Enclosing the natural occupation numbers of the anthracene radical anion

The anthracene radical anion, C₁₄H₁₀⁻, has the SMILES c1ccc2cc3ccccc3cc2c1 when neutral, whose order numbers its heavy atoms. It is held planar, with these (y, z) in Å and their images under y → −y and z → −z: C1 (0.70, −3.70), C3 (−1.40, −2.49), C4 (−0.73, −1.24), C5 (−1.40, 0). Hydrogens lie on the outer bisectors, with C–H = 1.09 Å. Ĥ is the Coulomb Hamiltonian of 7 of its 15 valence π electrons (88 electrons in all are frozen) in 9 orbitals: π₅² π₆² π₇² π₈¹ of Hartree–Fock (ROHF) in 6-31G, and the lowest 5 of the 6 virtual π combinations closest to the STO-3G space. Its rounded integrals define a finite-basis problem, not the continuum one. Energies are in mEh, with totals counted from E(ROHF) = −535.767 Eh. The spin-averaged Fock levels are π₅ −186, π₆ −160, π₇ −92 (20% each on C12 and C5), π₈ 117 (21% each on C12 and C5), π₉ 362, π₁₀ 379, π₁₁ 467, π₁₂ 472 (14% each on C12 and C5) and π₁₃ 593. Percentages are uncertified weights of orbitals on atoms and, below, of vectors in excitations i → a of the ROHF determinant (only the largest are listed).

ψ is the lowest of 1512 ²B₃u states (in D₂h), and n₁ ≥ … ≥ n₉ are the eigenvalues of its spin-summed one-electron density matrix. Given sharp floors L under its energy and β under the next level, bound them from the energies E and occupations of trial states φ: configuration interaction truncated by excitation rank. Bounds are rounded outwards. Widths are taken from the printed bounds; other table entries, intermediate steps and diagnostics use unrounded values.

As an exception, sums of occupations come from their rounded bounds. The margin (±) from Weyl's inequality is rounded up.

The second ²B₃u level (79% π₈ → π₁₂), rounded down, is β = 182. A verified Cholesky factorization of Ĥ − β plus a rank-one term proves that only ψ lies below it (this step needs the whole matrix, and is not timed below). A converged Temple bound gives L ≈ −46.5893. By Eckart, the angle between φ and ψ has sin²θ ≤ (E − L)/(β − L). Half of any orbital's occupation is a probability, sin²α, and no measurement separates two states by more than their angle, so α moves by at most θ. By min–max this holds for each n_k.

CISD lies 2.3448 above L, so θ ≤ arcsin √(2.3448/228.589) ≈ 0.1015. Its n₅ = 0.0293 has α = 0.1213, so ψ's lies between 2 sin²(0.1213 − θ) and 2 sin²(0.1213 + θ), in [0.0007, 0.0976]. Its n₃ = 1.9643 has α = 1.4368, so ψ's lies between 2 sin²(1.4368 − θ) and 2 sin²(1.4368 + θ), in [1.891, 1.998]. Weyl's inequality with the trace distance gives only n₅ = 0.0293 ± 0.203, which does not even prove it positive. The last column divides by the uncertified true n₅ = 0.0338.
φ | dimension | ms to find φ | E − L | θ ≤ | true θ (uncertified) | n₃ of φ | of ψ | n₅ of φ | of ψ | width/n₅
ROHF | 1 | <0.1 | 46.6 | 0.469 | 0.25 | 2 | [1.592, 2] | 0 | [0, 0.408] | 12
CIS | 10 | 0.2 | 39.9 | 0.431 | 0.23 | 1.9926 | [1.554, 2] | 0.0074 | [0, 0.446] | 13
CISD | 105 | 1 | 2.34 | 0.102 | 0.045 | 1.9643 | [1.891, 1.998] | 0.0293 | [0.0007, 0.0976] | 2.9
CISDT | 449 | 19 | 0.902 | 0.0629 | 0.025 | 1.9606 | [1.918, 1.988] | 0.0319 | [0.008, 0.071] | 1.9
CISDTQ | 1002 | 140 | 0.0263 | 0.0108 | 0.0036 | 1.9586 | [1.952, 1.965] | 0.0337 | [0.028, 0.040] | 0.36
CISDTQ5 | 1389 | 340 | 0.00435 | 0.00437 | 0.0014 | 1.9585 | [1.9560, 1.9610] | 0.0338 | [0.0315, 0.0361] | 0.14

With CISDTQ5's θ ≤ 0.00437:
occupation | φ's natural orbital | in φ | α | in ψ
n₁ | 100% π₅ | 1.9715 | 1.4511 | [1.9693, 1.9735]
n₂ | 100% π₆ | 1.9654 | 1.4389 | [1.9630, 1.9677]
n₃ | 100% π₇ | 1.9585 | 1.4263 | [1.9560, 1.9610]
n₄ | 100% π₈ | 0.9991 | 0.7849 | [0.990, 1.008]
n₅ | 100% π₁₀ | 0.0338 | 0.1303 | [0.0315, 0.0361]
n₆ | 99% π₉ | 0.0309 | 0.1247 | [0.0288, 0.0332]
n₇ | 100% π₁₁ | 0.0205 | 0.1015 | [0.0188, 0.0224]
n₈ | 100% π₁₂ | 0.0143 | 0.0847 | [0.0128, 0.0159]
n₉ | 99% π₁₃ | 0.0059 | 0.0545 | [0.0050, 0.0070]

The weak occupations, from n₅ on, add up to [0.096, 0.115], while 7 less the others gives [0.089, 0.122]. Between 0.02 and 1.98, a common rule for choosing active orbitals, lie n₁ to n₆, and n₇ remains undecided. Lowering L by 0.1 would widen n₅ to [0.023, 0.046], by 1 to [0.008, 0.077] and by 10 to [0, 0.219].